An electron in a hard sphere with a cubic field

In atomic units and without spin, H = ½p² + 20(x⁴ + y⁴ + z⁴ − 3x²y² − 3y²z² − 3z²x²) in the continuum ball r < 1, with ψ = 0 at its wall. Enclose E, the lowest level with L_z ≡ 1 mod 4 and even parity in z. Levels are counted within that sector.

Bounds are rounded outwards (lower ones and floors down, upper ones up). Gaps come from the printed numbers.

Split off U = 20(x⁴ + y⁴ + z⁴ − 3x²y² − 3y²z² − 3z²x²), which is at least −40/3 in the ball. The rest separates, and local energies bound its first levels:
level | orbital (m) | at least | with U = −40/3
1 | 2p (1) | 10.09 | −3.25
2 | 4f (−3) | 24.41 | 11.07
3 | 4f (1) | 24.41 | 11.07
4 | 3p (1) | 29.83 | 16.49
5 | 6h (−3) | 43.76 | 30.42

Try f = r(1 − r)Y(1, 1), where Y(ℓ, m) are normalized spherical harmonics with Condon–Shortley signs.
  (x⁴ + y⁴ + z⁴ − 3x²y² − 3y²z² − 3z²x²)Y(1, 1) = r⁴[−(√14/21)Y(3, 1) − (√210/63)Y(3, −3) + (5√462/462)Y(5, 5) + (√55/33)Y(5, 1) + (√2310/1386)Y(5, −3)], and ⟨r⁴⟩ = 7/33.
With ⟨½p²⟩ = 21/2, E ≤ 10.5, and the variance is 35.61. Temple's bound E ≥ ⟨H⟩ − variance/(ρ − ⟨H⟩) needs a floor ρ under level 2 but above ⟨H⟩, and 11.07 is one.

To raise it, replace U by sU − (40/3)(1 − s), so that every level rises with s. A floor ρ for one level then stays valid at larger s. There, each negative root of (H − ρ)v = μ(H − ρ)²v in a basis gives a floor ρ + 1/μ for one of the levels below (Lehmann). With 168 polynomials, and each s chosen beforehand from their Ritz values:
s | floor used | new floors, from level 1 | seconds, given the matrices
1 | 30.42 for level 5 | 9.92, 23.98, 24.98, 29.86 | 0.009
With ρ = 23.98 as the floor for level 2, the single function f gives about 10.500 − 35.61/13.48, so E ≥ 7.8. Two orthogonal functions, each normalized, do better:
function | row of H | row of H² | coefficient
r(1 − r)Y(1, 1) | 10.500, 2.711 | 145.861, 223.697 | 5
r(1 − r)(r − 5/8)Y(1, 1) | 2.711, 32.700 | 223.697, 1605.929 | −1
That mixture has ⟨H⟩ ≈ 268.09/26 ≈ 10.311, ⟨H²⟩ ≈ 3015.484/26 ≈ 115.980 and variance 9.66, so 9.60 ≤ E ≤ 10.32.

Lehmann's lower bound is Temple's for the best mixture. Here it and Ritz's upper bound use polynomials in r, x, y and z that vanish at the wall, and Δ ≈ 14.1 is the distance to level 2.
degree | functions | Lehmann from 11.07 | Lehmann from 23.98 | Ritz | gap/Δ | seconds, given the matrices
2 | 1 | −52 | 7.8 | 10.6 | 0.20 | 0.003
3 | 2 | 0.5 | 9.62 | 10.18 | 0.040 | 0.003
4 | 5 | 6.7 | 9.78 | 10.01 | 0.016 | 0.003
5 | 8 | 7.7 | 9.82 | 10.00 | 0.013 | 0.003
6 | 14 | 8.8 | 9.866 | 9.941 | 0.0053 | 0.003
8 | 30 | 9.896 | 9.9260 | 9.9283 | 1.6e-4 | 0.003
10 | 55 | 9.9228 | 9.92766 | 9.92808 | 3.0e-5 | 0.005
12 | 91 | 9.927975 | 9.9280369 | 9.9280422 | 3.8e-7 | 0.007

The best function has ⟨x⁴ + y⁴ + z⁴ − 3x²y² − 3y²z² − 3z²x²⟩ ≈ −0.0163 (f has 0), and its largest weights are 0.9918 on Y(1, 1), 0.0040 on Y(3, −3), 0.0024 on Y(3, 1), 9.1e-4 on Y(5, 1) and 8.5e-4 on Y(5, 5) (uncertified).

Scaling the applied field:
factor | steps in s | level 2's floor before | after | lower | upper
0.1 | 0 | 23.07 | 23.07 | 10.0935 | 10.0936
0.3 | 1 | 20.41 | 24.30 | 10.0796 | 10.0797
0.7 | 1 | 15.07 | 24.13 | 10.0119 | 10.0120
1 | 1 | 11.07 | 23.98 | 9.9280 | 9.9281
1.3 | 2 | 7.07 | 23.81 | 9.8165 | 9.8166